Quantum Max Cut on a polyhedron of 5 triangles and 3 pentagons, with weights

On 9 qubits, hᵢⱼ = (1 − SWAPᵢⱼ)/2 projects on a singlet. Bound the top eigenvalue λ of Σ w hᵢⱼ over the 15 edges:
w = 3 on 1–2, 1–3, 2–3
w = 2 on 1–6, 2–8, 3–4, 5–7, 5–9, 7–9
w = 1 on 4–5, 4–9, 5–6, 6–7, 7–8, 8–9

Bounds are rounded outwards (lower ones down, upper ones up). Percentages come from the printed bounds, and the share of λ that the matching achieves is rounded down.

Any state's score bounds λ from below. A maximum cut, {1,3,5,8,9} | {2,4,6,7}, misses 1–3, 5–9, 6–7, 8–9, and scores 20/2 as a product state. Singlets on the matching 1–3, 2–8, 5–6, 7–9 leave 1/4 on the other edges, and score 8 + 19/4 = 12.75.

From above, a star of d edges has Σh ≤ (d+1)/2, so the positive parts of 2⟨h⟩ − 1 form a fractional matching. Its dual, yᵢ + yⱼ ≥ w with y = 2 on {1,2,3} and 1 on {5,7,9} (0 elsewhere), gives λ ≤ (27 + 9)/2 = 18.

Squares of Hermitian operators are nonnegative, and expand by h² = h and {hᵢⱼ, hᵢₖ} = (hᵢⱼ + hᵢₖ − hⱼₖ)/2. Images are under the 6 symmetries generated by (1 2)(5 9)(6 8) and (1 3)(4 6)(7 9).
  (9 − 4(h₁₂ + h₁₃) − 6h₁₆)² = 81 − 36(h₁₂ + h₁₃) − 48h₁₆ − 8h₂₃ − 12(h₂₆ + h₃₆), weight 9, 3 images
  (2 − (h₁₆ + h₅₆ + h₆₇))² = 4 − 2(h₁₆ + h₅₆ + h₆₇) − 0.5(h₁₅ + h₁₇ + h₅₇), weight 24, 3 images
  (3 − 2(h₄₅ + h₄₉ + h₅₉))² = 9 − 6(h₄₅ + h₄₉ + h₅₉), weight 32, 3 images
  (3 − 2(h₅₇ + h₅₉ + h₇₉))² = 9 − 6(h₅₇ + h₅₉ + h₇₉), weight 46
The weighted sum is ≥ 0, with constant 3×9×81 + 3×24×4 + 3×32×9 + 46×9 = 3753. Dropping non-edges, each coefficient of −h should reach 240w:
  1–2, 1–3, 2–3: 2×9×36 + 9×8 = 720
  1–6, 2–8, 3–4: 9×48 + 24×2 = 480
  4–5, 4–9, 5–6, 6–7, 7–8, 8–9: 24×2 + 32×6 = 240
  5–7, 5–9, 7–9: 24×0.5 + 32×6 + 46×6 = 480
So λ ≤ 3753/240 = 15.6375.

Diagonalization certifies 14.1877 ≤ λ ≤ 14.1878. Measured from the lower end, the stars are 27% off and these squares 10%. At level k of a hierarchy, a semidefinite program finds the best sum of squares of degree-k polynomials in Paulis or swaps:
  Pauli level 1 (9 moments): λ ≤ 19.1251, 35% off
  swap level 1 (81 moments): λ ≤ 14.8774, 4.9% off
  Pauli level 2 (81 moments): λ ≤ 14.5281, 2.4% off
  swap level 1 plus products of two edges (274 moments, 0.3 s): λ ≤ 14.1898, 0.015% off

Uncertified ⟨h⟩ at swap level 1 (in brackets, one of several top eigenstates, symmetrized), for one edge of each symmetry class: 0.48 (0.45) on 1–2, 0.79 (0.81) on 1–6, 0.47 (0.39) on 4–5, 0.50 (0.49) on 5–7. The relaxation puts 12.299 on the 36 pairs within {1…9}, where a total spin ≥ 1/2 allows (9 − 1)(9 + 3)/8 = 12. That constraint alone gives 14.6518, closing 33% of the gap.

Total spin 9/2 scores 0. For each lower total spin S, the top eigenvalue, and its bound from swap level 1 with ⟨hS²⟩ = S(S+1)⟨h⟩ imposed:
  S = 7/2, irrep [8,1], dimension 9 − 1 = 8: x/2 ≈ 5.775, where x³ − 23x² + 159x − 309 = 0; bound 5.851
  S = 5/2, irrep [7,2], dimension 36 − 9 = 27: 9.875; bound 10.334
  S = 3/2, irrep [6,3], dimension 84 − 36 = 48: 12.650; bound 13.185
  S = 1/2, irrep [5,4], dimension 126 − 84 = 42: 14.188; bound 14.649
Only S = 1/2 has a bound reaching λ.

By the printed squares alone, the matching achieves 12.75/15.6375 ≥ 81.5% of λ.